Is the CCSD density matrix that of any state? Methylphosphine (CH₃PH₂) with C–P at 3.2 Å, (6e, 6o)

The model geometry is Cs, with these bond lengths in Å: C–P 1.86; C–H1, C–H3 1.10; C–H2 1.09; P–H4, P–H5 1.42. Angles: H2–C–P 114°, H1–C–P 109°, H4–P–C 97°. Dihedrals: H2–C–P–H4 −47°, H1–C–P–H4 75°, H3–C–P–H4 −169°. From there C–P is set to 3.2 Å, the pieces moving rigidly. H is the Coulomb Hamiltonian of 6 electrons in the 6 natural orbitals of a ¹A′ CASSCF/cc-pVDZ solution, with 10 inner orbitals (8 a′, 2 a″) kept full. This finite model is defined by its integrals in double precision, and its lower bounds say nothing about the continuum.

Orbitals (Cs labels; main atomic weights):
1 (a′): σ(C–H1, C–H3); H1/H3 1s 44%, C 2p 28%
2 (a″): σ(C–H1, C–H3); C 2p 55%, H1/H3 1s 44%
3 (a′): σ(C–P); P 3p 51%, C 2p 42%
4 (a′): σ*(C–P); P 3p 49%, C 2p 43%
5 (a″): σ*(C–H1, C–H3); H1/H3 1s 54%, C 2p 40%
6 (a′): σ*(C–H1, C–H3); H1/H3 1s 53%, C 2s 23%

The determinant Φ with occupations |222000⟩ lies at −381.3492 hartree. E is H's lowest singlet eigenvalue, in millihartree (mEh) from there, and −E will be called the correlation energy. Which positivity conditions do the CCSD moments break, and does that take the CCSD energy below E?

Energy bounds are rounded outwards (lower ones down, upper ones up), and the Hartree–Fock, MP2, CCSD and CCSD(T) energies towards E. The bounds' gaps, and the percentages that follow, come from the printed numbers.

⟨H⟩ is linear in the one- and two-electron density matrices (the moments), so its minimum under conditions that every state obeys is a lower bound, here certified in interval arithmetic. The minimizing moments are called the optimum. With annihilators a, occupations n = a†a and their total N, ⟨B†B⟩ ≥ 0 for any linear combination B of monomials aa (D), a†a† (Q) or a†a (G). For aaa (T1) or a†aa (T2), the three-electron terms cancel in ⟨B†B + BB†⟩ ≥ 0. The moments are spin-invariant, and obey the sum rules ⟨X(N − 6)⟩ = ⟨XS_z⟩ = 0 for X = 1 or a†a.

Full CI (95 ¹A′ functions) gives a state Ψ with the leading weights |222000⟩ 0.777, |220200⟩ 0.201, |112011⟩ 0.0059, |202020⟩ 0.0038, |022002⟩ 0.0028, |211110⟩ 0.0017. Ψ proves E ≤ −119.697 and is numerically exact, so a lower bound's gap to that is its own slack. MP2, CCSD (iterated from the CISD amplitudes) and CCSD(T) are floating-point values for the same H, on the restricted Hartree–Fock solution that Φ relaxes to. Its HOMO–LUMO gap is 0.30 hartree. In mEh from Φ, it lies at −0.321, MP2 at −75.307, CCSD at −118.857 and CCSD(T) at −119.488.

The CCSD moments are symmetrized matrix elements between its left (Λ) and right states. They obey the sum rules and give its energy, but since the two states differ, squares need not be positive. Like the optima, they are uncertified. In this selection, n with no arrow counts both spins, and S is an orbital's spin.
rounded mean of | Ψ | CCSD | DQG+T1+T2 | DQG
n₁ | 1.981 | 1.982 | 1.981 | 1.978
n₂ | 1.977 | 1.977 | 1.976 | 1.973
n₃ | 1.586 | 1.590 | 1.587 | 1.584
n₄ | 0.414 | 0.410 | 0.414 | 0.417
n₅ | 0.021 | 0.021 | 0.022 | 0.025
n₆ | 0.020 | 0.020 | 0.020 | 0.022
a†₄↑a†₄↓a₃↓a₃↑ | −0.402 | −0.402 | −0.402 | −0.404
a†₅↑a†₅↓a₂↓a₂↑ | −0.069 | −0.069 | −0.070 | −0.074
a†₆↑a†₆↓a₁↓a₁↑ | −0.060 | −0.059 | −0.060 | −0.074
S₁·S₂ | −0.006 | −0.006 | −0.006 | −0.006
S₅·S₆ | −0.005 | −0.005 | −0.005 | −0.005

An eigenvalue is the least value of a condition's mean square over B with coefficients of norm 1. For the CCSD moments:
condition | eigenvalue | its operator B
D | −0.00026 | 0.58 a₄↓a₄↑ − 0.52 a₆↓a₄↑ + 0.52 a₆↑a₄↓ + 0.30 a₃↓a₃↑ − 0.12 a₆↓a₆↑ + …
Q | −0.00021 | 0.59 a†₃↑a†₃↓ − 0.53 a†₁↑a†₃↓ + 0.53 a†₁↓a†₃↑ + 0.30 a†₄↑a†₄↓ + …
G | −0.00080 | 0.42 a†₂↑a₅↑ + 0.42 a†₂↓a₅↓ − 0.37 a†₁↑a₆↑ − 0.37 a†₁↓a₆↓ − 0.37 a†₃↑a₄↑ + …
T1 | −0.00003 | 0.35 a₄↓a₄↑a₃↑ + 0.34 a₅↓a₅↑a₁↑ − 0.34 a₄↓a₄↑a₁↑ − 0.31 a₆↓a₅↑a₂↑ − 0.31 a₆↑a₄↓a₃↑ + …
T2 | −0.0015 | 0.53 a†₃↓a₄↓a₄↑ − 0.48 n₄↓a₃↑ − 0.47 n₄↑a₃↑ + 0.35 n₃↓a₃↑ − 0.17 n₆↑a₃↑ + …

CCSD violates D, for example on orbitals 1, 2 [σ(C–H1, C–H3)] and 5 [σ*(C–H1, C–H3)]. Take B₁ = a₁↓a₁↑, B₂ = a₂↓a₂↑ and B₃ = a₅↓a₅↑.
rounded mean of | Ψ | CCSD
B₁†B₁ = n₁↑n₁↓ | 0.98590 | 0.98621
B₂†B₂ = n₂↑n₂↓ | 0.98314 | 0.98358
B₃†B₃ = n₅↑n₅↓ | 0.00557 | 0.00546
B₁†B₂ = a†₁↑a†₁↓a₂↓a₂↑ | 0.00418 | 0.00417
B₁†B₃ = a†₁↑a†₁↓a₅↓a₅↑ | −0.02495 | −0.02495
B₂†B₃ = a†₂↑a†₂↓a₅↓a₅↑ | −0.06939 | −0.06929
For B = B₁ + 3B₂ + 41B₃, the last column gives ⟨B†B⟩ = 0.98621 + 9×0.98358 + 1681×0.00546 + 6×0.00417 − 82×0.02495 − 246×0.06929 = −0.04953, against 0.10657 in Ψ.

CCSD violates Q, for example on orbitals 1 [σ(C–H1, C–H3)], 3 [σ(C–P)] and 4 [σ*(C–P)]. Take B₁ = a†₄↑a†₄↓, B₂ = a†₃↑a†₃↓ and B₃ = a†₁↑a†₃↓.
rounded mean of | Ψ | CCSD
B₁†B₁ = (1−n₄↑)(1−n₄↓) = 1 − n₄↑ − n₄↓ + n₄↑n₄↓ | 0.791021 | 0.792955
B₂†B₂ = (1−n₃↑)(1−n₃↓) = 1 − n₃↑ − n₃↓ + n₃↑n₃↓ | 0.205048 | 0.203290
B₃†B₃ = (1−n₁↑)(1−n₃↓) = 1 − n₁↑ − n₃↓ + n₁↑n₃↓ | 0.002554 | 0.000702
B₁†B₂ = a₄↓a₄↑a†₃↑a†₃↓ = a†₃↑a†₃↓a₄↓a₄↑ | −0.402439 | −0.401520
B₁†B₃ = a₄↓a₄↑a†₁↑a†₃↓ = a†₁↑a†₃↓a₄↓a₄↑ | 0.001274 | 0.002203
B₂†B₃ = −(1 − n₃↓)a†₁↑a₃↑ | −0.000254 | −0.000888
For B = 19B₁ + 37B₂ − 11B₃, the last column gives ⟨B†B⟩ = 361×0.792955 + 1369×0.203290 + 121×0.000702 − 1406×0.401520 − 418×0.002203 + 814×0.000888 = −0.089435, against 0.423317 in Ψ.

CCSD violates G, for example on orbitals 1, 2 [σ(C–H1, C–H3)], 3 [σ(C–P)], 4 [σ*(C–P)] and 5 [σ*(C–H1, C–H3)]. Take B₁ = a†₄↑a₂↓, B₂ = a†₁↑a₅↓ and B₃ = a†₃↑a₅↓.
rounded mean of | Ψ | CCSD
B₁†B₁ = n₂↓(1−n₄↑) = n₂↓ − n₂↓n₄↑ | 0.784307 | 0.784078
B₂†B₂ = (1−n₁↑)n₅↓ = n₅↓ − n₁↑n₅↓ | 0.003302 | 0.003141
B₃†B₃ = (1−n₃↑)n₅↓ = n₅↓ − n₃↑n₅↓ | 0.002713 | 0.000553
B₁†B₂ = a†₂↓a₄↑a†₁↑a₅↓ = −a†₁↑a†₂↓a₅↓a₄↑ | −0.010866 | −0.010440
B₁†B₃ = a†₂↓a₄↑a†₃↑a₅↓ = a†₂↓a†₃↑a₅↓a₄↑ | 0.021652 | 0.020516
B₂†B₃ = −n₅↓a†₃↑a₁↑ | 0.000021 | 0.000076
For B = B₁ + 4B₂ − 32B₃, the last column gives ⟨B†B⟩ = 0.784078 + 16×0.003141 + 1024×0.000553 − 8×0.010440 − 64×0.020516 − 256×0.000076 = −0.015394, against 2.137219 in Ψ.

The lower bounds L are:
conditions | L | gap over −E | seconds
DQ | −304.130 | 154% | 0.04
DQG | −125.020 | 4.4% | 0.06
DQG+T1 | −120.692 | 0.83% | 0.1
DQG+T1+T2 | −119.801 | 0.087% | 0.5
Each comes with an identity ⟨H⟩ − L = a sum of squares, which holds for any moments that obey the sum rules. Split by condition, the certificates found give, in mEh:
certificate | moments | D | Q | G | T1 | T2 | rounding | ⟨H⟩ − L
DQ | Ψ | 83.245 | 101.187 | – | – | – | 0.001 | 184.433
DQ | CCSD | 83.939 | 101.334 | – | – | – | 0.000 | 185.273
DQG | Ψ | 0.875 | 0.761 | 3.686 | – | – | 0.001 | 5.323
DQG | CCSD | 0.744 | 0.651 | 4.768 | – | – | 0.000 | 6.163
DQG+T1 | Ψ | 0.039 | 0.037 | 0.309 | 0.609 | – | 0.001 | 0.995
DQG+T1 | CCSD | 0.008 | −0.003 | 1.154 | 0.677 | – | −0.001 | 1.835
DQG+T1+T2 | Ψ | 0.001 | 0.001 | 0.050 | 0.005 | 0.047 | 0.000 | 0.104
DQG+T1+T2 | CCSD | 0.010 | 0.010 | 0.353 | 0.036 | 0.536 | −0.001 | 0.944

CCSD is at least 0.840 mEh above E (about 0.70% of −E), although no state has its moments. CCSD(T) is at least 0.209 mEh above E (about 0.17% of −E). MP2 is at least 44.390 mEh above E (about 37% of −E).